A colour centre with 13 nuclei, in a field

An electron spin 1/2 has H = 200 Sᶻ + Σ A S·I (model values, MHz) with 3 × ¹³C (I = 1/2, A = 12), 2 × ¹³C (I = 1/2, A = 8), 3 × ¹³C (I = 1/2, A = 2), 3 × ¹³C (I = 1/2, A = 1), 1 × ¹³C (I = 1/2, A = −4) and 1 × ²⁹Si (I = 1/2, A = −15). Bound the lowest energy E at M = Sᶻ + Σ Iᶻ = −3, 0 and 3.

Bounds are rounded outwards (lower ones down, upper ones up), and the pieces' minima and the coefficients in Hψ/ψ are rounded down. Gains and percentages come from the printed bounds.

A star of bonds has no sign problem, so by Perron–Frobenius each group's total spin K is maximal in the lowest state, K = (3/2, 1, 3/2, 3/2, 1/2, 1/2). Give each a piece A S·K + βSᶻ − μm, with m = Sᶻ + Kᶻ. These sum to H − μM if Σβ = 200 + 5μ, and then E ≥ μM + the sum of their minima. Their lower Breit–Rabi levels are −A/4 − μm − ½√(A²(K+½)² + 2Aβm + β²), or AK/2 ± β/2 − μm in the stretched states m = ±(K+½). With μ = 0, β = (110, 63, 18, 9, 0, 0) gives E ≥ −64.879 − 35.975 − 10.649 − 5.325 − 1.000 − 3.750 = −121.578 at every M.

Barta's bound is E ≥ min Hψ/ψ for any ψ > 0, with the off-diagonal elements made negative. View a group as 2K qubits with n up, and take ψ = Π zⁿ. To the diagonal energy, flip-flops add −Σ|A|z(2K − n)/2 with the electron up, and −Σ|A|n/(2z) with it down.

M = −3. The basis state Sᶻ = −1/2, Kᶻ = (3/2, 0, −3/2, −3/2, −1/2, −1/2) gives E ≤ −(200 + 12×3/2 − 2×3/2 − 1×3/2 + 4×1/2 + 15×1/2)/2 = −111.5. With μ = −4 the minima are:
  A = 12, β = 118.58, at m = 1: −3 + 4 − ½√(24² + 2845.92 + 118.58²) ≥ −65.112
  A = 8, β = 75.64, at m = −1/2: −2 − 2 − ½√(12² − 605.12 + 75.64²) ≥ −40.264
  A = 2, β = 0, at m = −2 (stretched): 1.5 + 0 − 8 ≥ −6.500
  A = 1, β = −2.28, at m = −2 (stretched): 0.75 + 1.14 − 8 ≥ −6.110
  A = −4, β = −5.33, at m = −1 (stretched): −1 + 2.665 − 4 ≥ −2.335
  A = −15, β = −6.61, at m = 0: 3.75 − ½√(15² + 6.61²) ≥ −4.446
So E ≥ −65.112 − 40.264 − 6.500 − 6.110 − 2.335 − 4.446 + 12 = −112.767. With z = (8.2, 5.8, 0.27, 0.12, 1, 1), Hψ/ψ is at least:
  electron up, Σn = 3: −114.99 + 55.2n₁ + 27.2n₂ + 1.27n₃ + 0.56n₄, least at (0, 0, 0, 1, 1, 1): −114.43
  electron down, Σn = 4: −89.5 − 6.732n₁ − 4.69n₂ − 4.704n₃ − 4.667n₄, least at (3, 0, 1, 0, 0, 0): −114.4
So E ≥ −114.43 by Barta. Diagonalizing 119 states certifies [−112.20089, −112.20088], with ⟨Kᶻ⟩ ≈ (1.47, 0.02, −1.50, −1.50, −0.50, −0.50).

M = 0. The basis state Sᶻ = −1/2, Kᶻ = (3/2, 1, 1/2, −3/2, −1/2, −1/2) gives E ≤ −(200 + 12×3/2 + 8×1 + 2×1/2 − 1×3/2 + 4×1/2 + 15×1/2)/2 = −117.5. With μ = −1.03 the minima are:
  A = 12, β = 110.3, at m = 1: −3 + 1.03 − ½√(24² + 2647.2 + 110.3²) ≥ −63.997
  A = 8, β = 62.7, at m = 1/2: −2 + 0.515 − ½√(12² + 501.6 + 62.7²) ≥ −35.312
  A = 2, β = 23.55, at m = 0: −0.5 − ½√(4² + 23.55²) ≥ −12.444
  A = 1, β = 1.9, at m = −2 (stretched): 0.75 − 0.95 − 2.06 ≥ −2.260
  A = −4, β = −1.7, at m = −1 (stretched): −1 + 0.85 − 1.03 ≥ −1.180
  A = −15, β = −1.9, at m = −1 (stretched): −3.75 + 0.95 − 1.03 ≥ −3.830
So E ≥ −63.997 − 35.312 − 12.444 − 2.260 − 1.180 − 3.830 = −119.023. With z = (7.28, 7.28, 7.28, 1, 1, 1), Hψ/ψ is at least:
  electron up, Σn = 6: −132.62 + 49.68n₁ + 33.12n₂ + 8.28n₃ + n₄, least at (0, 0, 1, 3, 1, 1): −121.34
  electron down, Σn = 7: −89.5 − 6.825n₁ − 4.55n₂ − 1.138n₃ − n₄, least at (3, 2, 2, 0, 0, 0): −121.351
So E ≥ −121.351 by Barta. Diagonalizing 260 states certifies [−118.14248, −118.14247], with ⟨Kᶻ⟩ ≈ (1.50, 1.00, 0.50, −1.50, −0.50, −0.50).

M = 3. The basis state Sᶻ = −1/2, Kᶻ = (3/2, 1, 3/2, 1/2, −1/2, −1/2) gives E ≤ −(200 + 12×3/2 + 8×1 + 2×3/2 + 1×1/2 + 4×1/2 + 15×1/2)/2 = −119.5. With μ = −0.5 the minima are:
  A = 12, β = 108.2, at m = 1: −3 + 0.5 − ½√(24² + 2596.8 + 108.2²) ≥ −63.492
  A = 8, β = 61.5, at m = 1/2: −2 + 0.25 − ½√(12² + 492 + 61.5²) ≥ −34.985
  A = 2, β = 18.1, at m = 1: −0.5 + 0.5 − ½√(4² + 72.4 + 18.1²) ≥ −10.199
  A = 1, β = 11.5, at m = 0: −0.25 − ½√(2² + 11.5²) ≥ −6.087
  A = −4, β = −0.9, at m = −1 (stretched): −1 + 0.45 − 0.5 ≥ −1.050
  A = −15, β = −0.9, at m = −1 (stretched): −3.75 + 0.45 − 0.5 ≥ −3.800
So E ≥ −63.492 − 34.985 − 10.199 − 6.087 − 1.050 − 3.800 − 1.5 = −121.113. With z = (8.8, 13, 55, 110, 1, 1), Hψ/ψ is at least:
  electron up, Σn = 9: −512.4 + 58.8n₁ + 56n₂ + 56n₃ + 55.5n₄, least at (0, 2, 2, 3, 1, 1): −121.9
  electron down, Σn = 10: −89.5 − 6.682n₁ − 4.308n₂ − 1.019n₃ − 0.505n₄, least at (3, 2, 3, 2, 0, 0): −122.229
So E ≥ −122.229 by Barta. Diagonalizing 119 states certifies [−120.12919, −120.12918], with ⟨Kᶻ⟩ ≈ (1.50, 1.00, 1.50, 0.50, −0.50, −0.50).

Each bound's distance from the upper end of E's enclosure, relative to that end's gain below the basis state. The last two bounds optimize a log ψ that is quadratic in the n's:
M | gain | pieces | Barta | quadratic, lower | quadratic, upper
−3 | 0.70088 | 81% | 318% | −112.2057 (0.69%) | −112.20075 (0.019%)
0 | 0.64247 | 137% | 499% | −118.201 (9.1%) | −118.14243 (<0.01%)
3 | 0.62918 | 156% | 334% | −120.156 (4.3%) | −120.12915 (<0.01%)